A waveguide of width 5 with two bulges

x | 0 | 1 | 2 | 3 | 9 | 12 | 14 | 15 | 19
ceiling | 5 | 8 | 5 | 3 | 4 | 5 | 6 | 9 | 5
floor | 0 | 0 | 0 | 0 | 0 | 0 | 0 | 0 | 0

Two hard walls run straight between these heights, and level beyond them. Bound the eigenvalues λₙ of −∇² below the continuum.

Bounds are rounded outwards (lower ones down, upper ones up), and all levels with the potential V are rounded down. Gaps and percentages come from the printed numbers.

The continuum's edge is π²/25 = 0.3947842. A cross-section of width w costs at least V = π²/w², so the lowest level of −f″ + Vf is a lower bound. Trial states f(x) times the local transverse ground state instead see W = V + (π²(a² + ab + b²)/3 + (a − b)²/4)/w², where a and b are the floor's and ceiling's slopes. So every level of −f″ + Wf is an upper bound (Born–Huang).

x | w | a, b | Ww²
0 to 1 | 5 to 8 | 0, 3 | 4π² + 9/4 = 41.73
1 to 2 | 8 to 5 | 0, −3 | 4π² + 9/4 = 41.73
2 to 3 | 5 to 3 | 0, −2 | 7π²/3 + 1 = 24.03
3 to 9 | 3 to 4 | 0, 1/6 | 109π²/108 + 1/144 = 9.968
9 to 12 | 4 to 5 | 0, 1/3 | 28π²/27 + 1/36 = 10.26
12 to 14 | 5 to 6 | 0, 1/2 | 13π²/12 + 1/16 = 10.75
14 to 15 | 6 to 9 | 0, 3 | 4π² + 9/4 = 41.73
15 to 19 | 9 to 5 | 0, −1 | 4π²/3 + 1/4 = 13.41

At the energy edge − κ², the solution that decays on the left starts with f′/f = κ. By Sturm, a level lies lower exactly if f has a node or ends with f′/f < −κ. In unit steps, integrate with each step's least V at κ = 0.37, and with its largest W at κ = 0. The integration carries unrounded values.

to x | w there | least V | f′/f | largest W | f′/f
1 | 8 | 0.154 | 0.190 | 1.669 | 0.915
2 | 5 | 0.154 | 0.069 | 1.669 | 1.104
3 | 3 | 0.395 | 0.187 | 2.670 | 1.486
4 | 19/6 | 0.984 | 0.675 | 1.108 | 0.935
5 | 10/3 | 0.888 | 0.768 | 0.994 | 0.806
6 | 7/2 | 0.806 | 0.746 | 0.897 | 0.731
7 | 11/3 | 0.734 | 0.704 | 0.814 | 0.669
8 | 23/6 | 0.672 | 0.659 | 0.741 | 0.612
9 | 4 | 0.617 | 0.617 | 0.678 | 0.559
10 | 13/3 | 0.526 | 0.551 | 0.641 | 0.519
11 | 14/3 | 0.453 | 0.484 | 0.547 | 0.444
12 | 5 | 0.395 | 0.420 | 0.471 | 0.362
13 | 11/2 | 0.326 | 0.345 | 0.430 | 0.292
14 | 6 | 0.274 | 0.269 | 0.356 | 0.195
15 | 9 | 0.122 | 0.099 | 1.159 | 0.700
16 | 8 | 0.122 | −0.040 | 0.210 | 0.288
17 | 7 | 0.154 | −0.154 | 0.274 | 0.124
18 | 6 | 0.201 | −0.250 | 0.372 | 0.090
19 | 5 | 0.274 | −0.312 | 0.536 | 0.208

The first ends above −0.37 with no node, so no level is below 0.2578. The second fails to show binding. These and finer steps give these levels, where with V only the first is a bound:

step | levels with V | with W
1 | 0.2612, 0.3835 | unbound
1/4 | 0.2812 | unbound
1/32 | 0.2881 | 0.39208

Cutting off a lead 1.5 widths down with a Robin wall of coefficient κ leaves a tail that costs at least its threshold minus κ². So λₙ is at least the smaller of that and the cut region's n-th level, which finite elements bound by Lehmann–Goerisch. The same functions, with tails that decay at the rate κ, give upper bounds. Binding is the edge minus the upper bound.

n | κ | lower | upper | binding/edge | gap/binding
1 | 0.2525 | 0.331003 | 0.331007 | 16.2% | 0.0063%

Neumann cuts at x = 0 and 19 leave level 2 at or above 0.5501, so exactly one level lies below the edge. Of the binding energy of λ₁, in steps of 1/32, V gives 167%, and W gives 4%.